One qubit and three modes with transverse, rotating-wave and tilted coupling

With Pauli matrices X, Y, Z and untruncated oscillators a, b and c, in units of a's quantum,
H = a†a + 2b†b + 2c†c + 0.6X(a + a†) + [(0.8X − 0.8iY)b† + h.c.] + (0.8X + 0.4Z)(c + c†).
Bound the ground energy E from below, by sums of squares and by constraints on the ground state's moments.

Bounds are rounded outwards (lower ones down, upper ones up). Gaps and percentages come from the printed numbers, unless stated otherwise.

H is real. A Ritz state with up to 10 quanta gives E ≤ −1.35827588, which is S ≈ 1.36 below the uncoupled level at 0. Dropping the squares A†A with A = 0.6X + a, 2A†A with A = 0.4X − 0.4iY + b and 2A†A with A = 0.4X + 0.2Z + c leaves −1.4 − 0.64Z, so E ≥ −2.0400, a gap of 0.50 S.

Any other squares A†A may be dropped too, if what remains acts on the qubit alone. Letting A combine a, a†, b, b†, c, c† and qubit operators of the same symmetry gives −1.6257, closing 61% of that gap. Further terms in A, the best pair first, with the runners-up in brackets:
Zb and Zb†: −1.4619, 85% closed (in their place, the pair with Za would reach about −1.5316 and that with Zc −1.5518).
iYc and iYc†: −1.4273, 90% closed (in their place, the pair with Za would reach about −1.4309 and that with Xc −1.4372).
Za and Za†: −1.3992, 94% closed (in their place, the pair with Zc would reach about −1.4077 and that with Xc −1.4237).
Zc and Zc†: −1.3816, 97% closed (in their place, the pair with Xc would reach about −1.3940 and that with Xa −1.3958).

Pruned and rounded, such a certificate is H = R + Σ Qᵢⱼvᵢ†vⱼ, with Q positive semidefinite and given by its lower triangle:
v = (X, iY, a, a†, b, b†, c, Zb, Zb†, iYc),
Q = [1.066; 0.055, 0.264; 0.483, 0.064, 0.935; 0.117, 0.064, 0, 0.065; 0.313, −0.172, −0.041, −0.037, 0.858; 0.123, 0.064, 0.037, 0.041, 0.047, 0.04; 0.8, 0, 0, 0, 0, 0, 1.599; −0.372, 0.268, −0.06, −0.116, −0.055, −0.019, 0, 1.018; 0.192, 0.096, 0.116, 0.06, 0.019, 0.055, 0, −0.047, 0.084; −0.4, 0, 0, 0, 0, 0, −0.799, 0, 0, 0.401].
Expanding reproduces H's terms with oscillators, for example:
Xa: 0.483 + 0.117 = 0.6
Xb: 0.313 + 0.123 + 0.268 + 0.096 = 0.8
iYb: 0.372 + 0.192 + 0.172 + 0.064 = 0.8
Xc: 0.8
Zc: 0.4
a†a: 0.935 + 0.065 = 1
b†b: 0.858 + 0.04 + 1.018 + 0.084 = 2
c†c: 1.599 + 0.401 = 2
iYa: −0.064 + 0.064 = 0
ab: 0.037 − 0.037 = 0
What remains is R = −1.519, so E ≥ −1.519. This short version closes 76% of the first gap.

Allowing every A that is linear in the oscillators is the same as minimizing ⟨H⟩ over moments of degree 2 with all ⟨A†A⟩ ≥ 0, and gives −1.3795. An eigenstate also has ⟨[H, O]⟩ = 0, which that optimum violates. Of the most violated cases, these four gain most, with shares from unrounded bounds:
[H, Xa] = −0.6 − Xa + 1.6(Zab − Zb†a) + 0.8i(Yac + Yc†a) has the mean 0.068. Imposed alone, it closes 9.1% of what is left.
[H, Xc] = −0.8 + 0.4iY − 2Xc + 1.6(Zbc − Zb†c) + 0.8i(Yc² + Yc†c) has the mean 0.073. Imposed alone, it closes 7.2% of what is left.
[H, iYa] = −0.6Z − iYa − 1.2(Za² + Za†a) − 1.6(Zab + Zb†a + Zac + Zc†a) + 0.8(Xac + Xc†a) has the mean −0.092. Imposed alone, it closes 3.9% of what is left.
[H, Xb] = −0.8 − 0.8Z − 2Xb + 1.6(Zb² − Zb†b) + 0.8i(Ybc + Yc†b) has the mean 0.063. Imposed alone, it closes 3.2% of what is left.
A ground state has ⟨O†[H, O]⟩ ≥ 0 as well, since O cannot lower its energy. The cases that limit the fourth moments are
O = a²: ⟨1.2Xa†²a + 2a†²a²⟩ ≤ 0.
O = ab: ⟨0.8Xa†b†a − 0.8iYa†b†a + 0.6Xa†b†b + 3a†b†ab⟩ ≤ 0.
O = ac: ⟨0.8Xa†c†a + 0.4Za†c†a + 0.6Xa†c†c + 3a†c†ac⟩ ≤ 0.
O = b²: ⟨1.6Xb†²b − 1.6iYb†²b + 4b†²b²⟩ ≤ 0.
O = bc: ⟨0.8(Xb†c†b + Xb†c†c) + 0.4Zb†c†b − 0.8iYb†c†c + 4b†c†bc⟩ ≤ 0.
O = c²: ⟨1.6Xc†²c + 0.8Zc†²c + 4c†²c²⟩ ≤ 0.

In the table O runs over the products whose commutator fits the degree, and ⟨Oᵢ†[H, Oⱼ]⟩ is a positive matrix.
constraints | moments | lower bound | gap/S | time
degree 2: squares | 59 | −1.3795 | 0.016 | 10 ms
and [H, O] | 59 | −1.3717 | 0.0099 | 20 ms
and O†[H, O] | 59 | −1.3717 | 0.0099 | 30 ms
degree 4: squares alone | 429 | −1.3795 | 0.016 | 0.3 s
and O†[H, O] for O = a², ab, ac, b², bc, c² | 429 | −1.35882 | 4.0e-4 | 0.2 s
and [H, O] | 429 | −1.35853 | 1.9e-4 | 0.3 s
and O†[H, O] | 429 | −1.35827639 | 3.8e-7 | 0.7 s
Squares of degree 4 alone gain nothing, as their quartic terms cannot cancel. The solver's residuals are bounded with the ground state's ‖aᵏψ‖ ≤ 0.6ᵏ, ‖bᵏψ‖ ≤ 0.8ᵏ and ‖cᵏψ‖ ≤ 0.6ᵏ, which follow from taking those powers for O. Maximizing ⟨H⟩ under the last row's constraints gives E ≤ −1.358195 with no trial state.

With ⟨H⟩ held below the Ritz bound, the sixth row encloses these moments of the equal mixture of ground states:
moment | first row's optimum (uncertified) | proved
⟨Xa⟩ | −0.418 | [−0.3829, −0.3822]
⟨Xb⟩ | −0.424 | [−0.4068, −0.4064]
⟨iYb⟩ | −0.288 | [−0.2890, −0.2885]
⟨Xc⟩ | −0.333 | [−0.3140, −0.3136]
⟨Zc⟩ | −0.110 | [−0.1081, −0.1075]
⟨a²⟩ | 0.251 | [0.2293, 0.2297]
⟨a†a⟩ | 0.193 | [0.1629, 0.1636]
⟨b†b⟩ | 0.215 | [0.2001, 0.2005]
⟨c†c⟩ | 0.130 | [0.1187, 0.1191]